Two bosons on a ring with two barriers

Two bosons (ħ = m = 1) move in the continuum on a ring of circumference 8, with −4 ≤ x ≤ 4, in the potential v(x) = χ[−2.25, −1.75] + 0.5χ[1.75, 2.25], where χ is 1 on its interval and 0 elsewhere. They have the Rydberg-dressed repulsion w(r) = 0.5/[1 + (r/2)⁶] along the chord r = (8/π)|sin(πΔx/8)|. E is the lowest level without flux. What does a flux Φ of half a quantum do?

Bounds, including those on w and one-particle levels, are rounded outwards (lower ones down, upper ones up). Tabulated gaps come from the printed numbers.

The lowest one-particle levels are:
Φ | orbital | free wavenumber | energy to first order in v | certified at least
0 | 1 | 0 | 0 + 0.094 | 0.074
0 | 2, 3 | ±(1/4)π | 0.308 + 0.094 ± 0.091 | 0.310, 0.475
½ | 1, 2 | ±(1/8)π | 0.077 + 0.094 ± 0.031 | 0.130, 0.168
Dropping w gives E ≥ 2 × 0.074 = 0.148, and w ≥ w(8/π) ≥ 0.095 raises that to 0.243.

A preliminary trial state gives E ≤ 0.43. Bazley's inequality w ≥ P[P(w + c)⁻¹P]⁻¹P − c holds for any projection P and shift c > 0. If P keeps the orbital products with energy under the cutoff 0.43 + c, all others stay at or above 0.43, and a finite matrix gives the bound. For the orbitals (1,1) alone, ⟨w⟩ ≈ 0.316 would become 1/2.898 − 0.1 ≈ 0.245 at c = 0.1. The cutoff 0.53 keeps (1,1) and (1,2), where 1/(w + 0.1) ≈ [[2.898, 0], [0, 1.964]]. From unrounded entries and orbital energies, H becomes [[0.394, 0], [0, 0.795]], which gives 0.394. The final trial state's main configurations in the first eight orbitals have these uncertified weights.
orbitals | energy | in that matrix's lowest state | in the final trial state
(1,1) | 2 × 0.074 = 0.148 | 1.0000 | 0.9244
(2,2) | 2 × 0.310 = 0.620 | left out | 0.0599
(3,3) | 2 × 0.475 = 0.950 | left out | 0.0127
(1,3) | 0.074 + 0.475 = 0.549 | left out | 0.0028
all others | – | under 0.0005 | 0.0002

Rayleigh–Ritz gives upper bounds, and gaps are relative to w's effect, 0.272.
c | cutoff | states | lower | upper | gap | time
0.1 | 0.53 | 2 | 0.394 | 0.466 | 26% | 20 ms
1 | 1.43 | 7 | 0.4198 | 0.4212 | 0.51% | 20 ms
3 | 3.43 | 21 | 0.420360 | 0.420454 | 0.035% | 20 ms
10 | 10.43 | 55 | 0.420394 | 0.420409 | 0.0055% | 30 ms
At the fixed cutoff 3.43, c = 0.15 gives 0.419811, c = 1.5 gives 0.420293, c = 3 gives 0.420360 and c = 3.3 gives only the omitted states' 3.43 − 3.3 = 0.13. Altogether 0.420394 ≤ E ≤ 0.420409. Even without w, the enclosures of the orbital energies would leave a gap of 1.2×10⁻⁵.

The same method encloses the other state.
state | bound without w | main orbitals and weight | lower | upper | minus E
lowest level at Φ = ½ | 0.260 | (1,1), 62% | 0.5204081 | 0.5204165 | [0.0999991, 0.1000225]
The flux raises the ground state by between 0.0999991 and 0.1000225.

Other repulsions give:
w | ground state at Φ = 0 | at Φ = ½ | shift
0.05/[1 + (r/2)⁶] | [0.18042, 0.18045] | [0.29535, 0.29537] | [0.11490, 0.11495]
0.125/[1 + (r/2)⁶] | [0.22538, 0.22540] | [0.34146, 0.34148] | [0.11606, 0.11610]
0.25/[1 + (r/2)⁶] | [0.29565, 0.29567] | [0.40816, 0.40818] | [0.11249, 0.11253]
0.75/[1 + (r/2)⁶] | [0.52839, 0.52841] | [0.61810, 0.61812] | [0.08969, 0.08973]